The 0–0 Franck–Condon factor for ¹⁴N¹⁹F⁻ → ¹⁴N¹⁹F

In the photodetachment of ¹⁴N¹⁹F⁻, each electronic state has a vibrational Hamiltonian H = −B d²/dρ² + V on ρ = r/rₑ > 0, where r is the bond length and z = 1 − 1/ρ. In cm⁻¹, for the reduced mass 8.0613 u, without rotation or electron spin:

¹⁴N¹⁹F⁻ (²Π): rₑ = 1.514 Å, B = 0.9123, V = 149800z² − 117000z³ − 86000z⁴ − 330000z⁵ + 1400000z⁶, fitted to CCSD(T)/def2-TZVPPD energies from 1.27 to 2.02 Å.
¹⁴N¹⁹F (³Σ⁻): rₑ = 1.321 Å, B = 1.198, V = 276100z² − 249000z³ − 205000z⁴ − 498000z⁵ + 3600000z⁶, fitted to CCSD(T)/def2-TZVPP energies from 1.12 to 1.70 Å.

Outside those ranges each V is only made to keep a single well. These rounded numbers define the problem. Use energy bounds to enclose q, the squared overlap in r of the two exact ground states. All claims are about this model, not about experiment.

Bounds, including any figure marked "at least", are rounded outwards (lower ones down, upper ones up), with Eckart's ε − L and α rounded up, and β − L down. Percentages, ratios and ⟨V⟩ (as ε less the kinetic energy) come from the printed numbers, but ε − L for several functions does not.

If a trial state has energy ε, and L ≤ E₀ and ε < β ≤ E₁, then Eckart's inequality limits its angle α from the ground state: sin²α ≤ (ε − L)/(β − L), in radians. A better L is Temple's, ε − σ²/(β − ε), where σ² is the energy variance. Kratzer's potential D(z − η)² supplies a first L, and β, through its levels D(1 − η)²(1 − g/n²), with g = D/B and n = v + ½ + √(g + ¼).

For ¹⁴N¹⁹F⁻, V ≥ 103900z² (g = 113890) gives L = 307.4, and V ≥ 104000(z − 0.0007)² − 1 gives β = 915.8. The state ρ^404.6 exp(−403ρ) has kinetic energy 0.9123·403²/808.2 = 183.328 and ⟨V⟩ ≈ 184.868, so ε ≤ 368.196. Then sin²α ≤ 60.8/608.4, and α ≤ 0.322. Its energy variance is 167.0, so Temple's bound is L = 367.890, which gives sin²α ≤ 0.306/547.9 and α ≤ 0.0237. On a grid, uncertified, α = 0.0059.

For ¹⁴N¹⁹F, V ≥ 196670(z − 0.00035)² − 0.1 (g = 164170) gives L = 484.3, and V ≥ 197000(z − 0.001)² − 1 gives β = 1445. The state ρ^478.7 exp(−477ρ) has kinetic energy 1.198·477²/956.4 = 285.006 and ⟨V⟩ ≈ 287.818, so ε ≤ 572.824. Then sin²α ≤ 88.6/960.7, and α ≤ 0.309. Its energy variance is 445.4, so Temple's bound is L = 572.312, which gives sin²α ≤ 0.512/872.6 and α ≤ 0.0243. On a grid, uncertified, α = 0.0062.

In r the trial states decay as exp(−266.18230r) and exp(−361.09008r), and peak at 1.5200 and 1.3257 Å. With I(n, k) = Γ(n)/kⁿ their overlap is

I(884.3, 627.27238)/√(I(810.2, 532.3646)·I(958.4, 722.18016)) ≈ 0.12857 ≈ cos 1.44187.

Angles between states obey the triangle inequality, so with Temple's bounds the exact states are 1.44187 ± 0.048 apart, and 0.006 ≤ q ≤ 0.031. The table's later rows mix in neighbouring powers of ρ, equally on both sides, and θ is the angle between the two trial states.

functions | L from | ε − L of ¹⁴N¹⁹F⁻ | α of ¹⁴N¹⁹F⁻ | ε − L of ¹⁴N¹⁹F | α of ¹⁴N¹⁹F | θ | q | width/0.0165514 | time
1 | Kratzer | 60.8 | 0.322 | 88.6 | 0.309 | 1.4419 | [0.00, 0.48] | 2900% | –
1 | Temple | 0.306 | 0.0237 | 0.512 | 0.0243 | 1.44187 | [0.006, 0.031] | 151% | 6 ms
3 | Temple | 0.303 | 0.0236 | 0.503 | 0.0241 | 1.44224 | [0.006, 0.031] | 151% | 9 ms
5 | Temple | 0.000172 | 0.000561 | 0.000258 | 0.000544 | 1.441852 | [0.01625, 0.01682] | 3.4% | 10 ms
7 | Temple | 5.62×10⁻⁶ | 0.000102 | 1.18×10⁻⁵ | 0.000117 | 1.4418110 | [0.01648, 0.01661] | 0.79% | 20 ms
9 | Temple | 4.60×10⁻⁸ | 9.17×10⁻⁶ | 9.34×10⁻⁸ | 1.04×10⁻⁵ | 1.44180636 | [0.0165413, 0.0165514] | 0.061% | 40 ms

Three functions gain almost nothing over one. From 1 to 9 functions the sum of Temple's two gaps shrinks 5900000-fold, but that of the angles, which go as their square roots, only 2500-fold. In the last row ¹⁴N¹⁹F contributes 53% of the total. Harmonic states exp(−a(r − rₑ)²/2), with a₁ = 176.781 and a₂ = 275.105 Å⁻² and centres 0.193 Å apart, would give q = [2√(a₁a₂)/(a₁ + a₂)]·exp(−0.193²a₁a₂/(a₁ + a₂)) ≈ 0.01772, too high by at least 0.0011. In the Franck–Condon approximation, at least 98.3% of the transitions leave ¹⁴N¹⁹F vibrationally excited. The nine functions put the zero-point energies in [368.12024, 368.12025] and [572.69494, 572.69495], so it changes by an amount in [204.5746, 204.5748] cm⁻¹.

Gaps and ratios use the printed bounds unless stated. Intermediate decimals and uncertified values are each rounded from full precision.